Entropy of a four-state model with anisotropic exclusions on the square lattice

Each site of the infinite square lattice is in one of the states a, b, c, d. Neighbours along x may not form the pairs ac, ad, bb, cd or dd, and neighbours along y may not form the pairs aa, ac, bd or cc, in either order. All allowed configurations have weight 1. Bound κ = lim Z^(1/N), where Z sums these weights on a rectangle of N sites with free boundaries. The entropy per site is ln κ.

Bounds are rounded outwards (lower ones down, upper ones up). Gaps and percentages come from the printed numbers.

Let λₙ and μₙ be the growth factors of Z per row on an open strip and on a cylinder, with rows of n sites along y. Building Z column by column instead uses a matrix S that is symmetric, because the weights are mirror symmetric. Rayleigh's principle for S, with half of a strip as trial vector, gives κ^(n−m) ≥ λₙ/λₘ for odd m < n, and tr Sⁿ gives κⁿ ≤ μₙ for even n (Calkin–Wilf).

Each growth factor is the top eigenvalue of a transfer matrix T. Rows equivalent under spatial symmetry or exchanging a with c form one class. Entry (i, j) sums the weights of all rows of class j that can follow one of class i. Rows that are forbidden, or that nothing can follow, are left out.

Strip of 1, on a, b, d: T = [1 1 0; 2 0 1; 0 1 0] has the characteristic factor x³ − x² − 3x + 1, so λ₁ ≈ 2.1701.
Strip of 2, on ab, ad, bb, dd: T = [2 1 0 0; 1 0 1 0; 0 4 0 1; 0 0 1 0] has the characteristic factor x⁴ − 2x³ − 6x² + 10x + 1, so λ₂ ≈ 2.8268. Closing it changes nothing, so μ₂ = λ₂.
Strip of 3, on aba, abb, abc, ada, adc, add, bab, bad, bbb, dad, ddd: T = [0 0 0 1 0 0 2 0 0 0 0; 0 0 0 1 1 1 0 2 0 0 0; 0 0 0 0 1 0 2 0 0 0 0; 1 2 0 0 0 0 0 0 1 0 0; 0 2 1 0 0 0 0 0 1 0 0; 0 1 0 0 0 0 0 0 1 0 0; 2 0 2 0 0 0 0 0 0 1 0; 0 2 0 0 0 0 0 1 0 0 0; 0 0 0 2 2 4 0 0 0 2 1; 0 0 0 0 0 0 1 0 1 0 0; 0 0 0 0 0 0 0 0 1 0 0] maps (13, 21, 13, 24, 24, 16, 16, 13, 47, 15, 11) to (56, 90, 56, 102, 102, 68, 67, 55, 201, 63, 47), so 67/16 ≤ λ₃ ≤ 56/13. Numerically, λ₃ ≈ 4.2600.
Cylinder of 3, on abb, add, bbb, ddd: T = [0 1 0 0; 1 0 1 0; 0 6 0 1; 0 0 1 0] has the characteristic factor x⁴ − 8x² + 1, so μ₃ ≈ 2.8059.
Cylinder of 4, on abab, abad, abbb, abcb, abcd, adad, adcd, addd, bbbb, dddd: T = [2 0 0 2 0 1 0 0 0 0; 0 1 2 0 0 0 0 0 0 0; 0 2 0 0 2 1 1 1 0 0; 2 0 0 2 0 0 1 0 0 0; 0 0 2 0 1 0 0 0 0 0; 1 0 2 0 0 0 0 0 1 0; 0 0 2 1 0 0 0 0 1 0; 0 0 1 0 0 0 0 0 1 0; 0 0 0 0 0 4 4 8 0 1; 0 0 0 0 0 0 0 0 1 0] maps (18, 8, 17, 18, 8, 21, 21, 14, 56, 11) to (93, 42, 88, 93, 42, 108, 108, 73, 291, 56), so 56/11 ≤ μ₄ ≤ 42/8. Numerically, μ₄ ≈ 5.1797.

Each eigenvalue lies between a Rayleigh quotient and the largest ratio (Tv)ᵢ/vᵢ of a positive vector (Collatz–Wielandt), and what follows uses those enclosures unrounded, or the exact values. The table takes the best m, and gives the least gap so far in ln κ over the entropy, Δ ≈ 0.38 per site. The time at n = 5 includes finding μ₅.
n | m | κ ≥ | κ ≤ | gap/Δ | time
2 | 1 | 1.3026 | 1.6814 | 67% | <0.01 s
3 | 1 | 1.4010 | – | 48% | <0.01 s
4 | 3 | 1.4339 | 1.5087 | 13% | <0.01 s
5 | 3 | 1.4533 | – | 9.8% | 0.02 s
6 | 5 | 1.4540 | 1.4761 | 4.0% | 0.07 s
7 | 5 | 1.4611 | – | 2.7% | 0.1 s
8 | 5 | 1.4611 | 1.4689 | 1.4% | 4 s
9 | 7 | 1.4639 | – | 0.90% | 4 s

Parity matters here: λ₃/λ₂ = 1.507 exceeds κ and μ₃^(1/3) = 1.410 is below κ. Strips and cylinders with rows along x give 1.446 ≤ κ ≤ 1.510 up to n = 6.

Altogether 1.4639 ≤ κ ≤ 1.4689, so 0.3811 ≤ ln κ ≤ 0.3846. Averaging each interaction independently, like Pauling, gives κ ≈ 4 × 5/8 × 1/2 = 1.2500, whose logarithm lies 42% of Δ below the lower bound.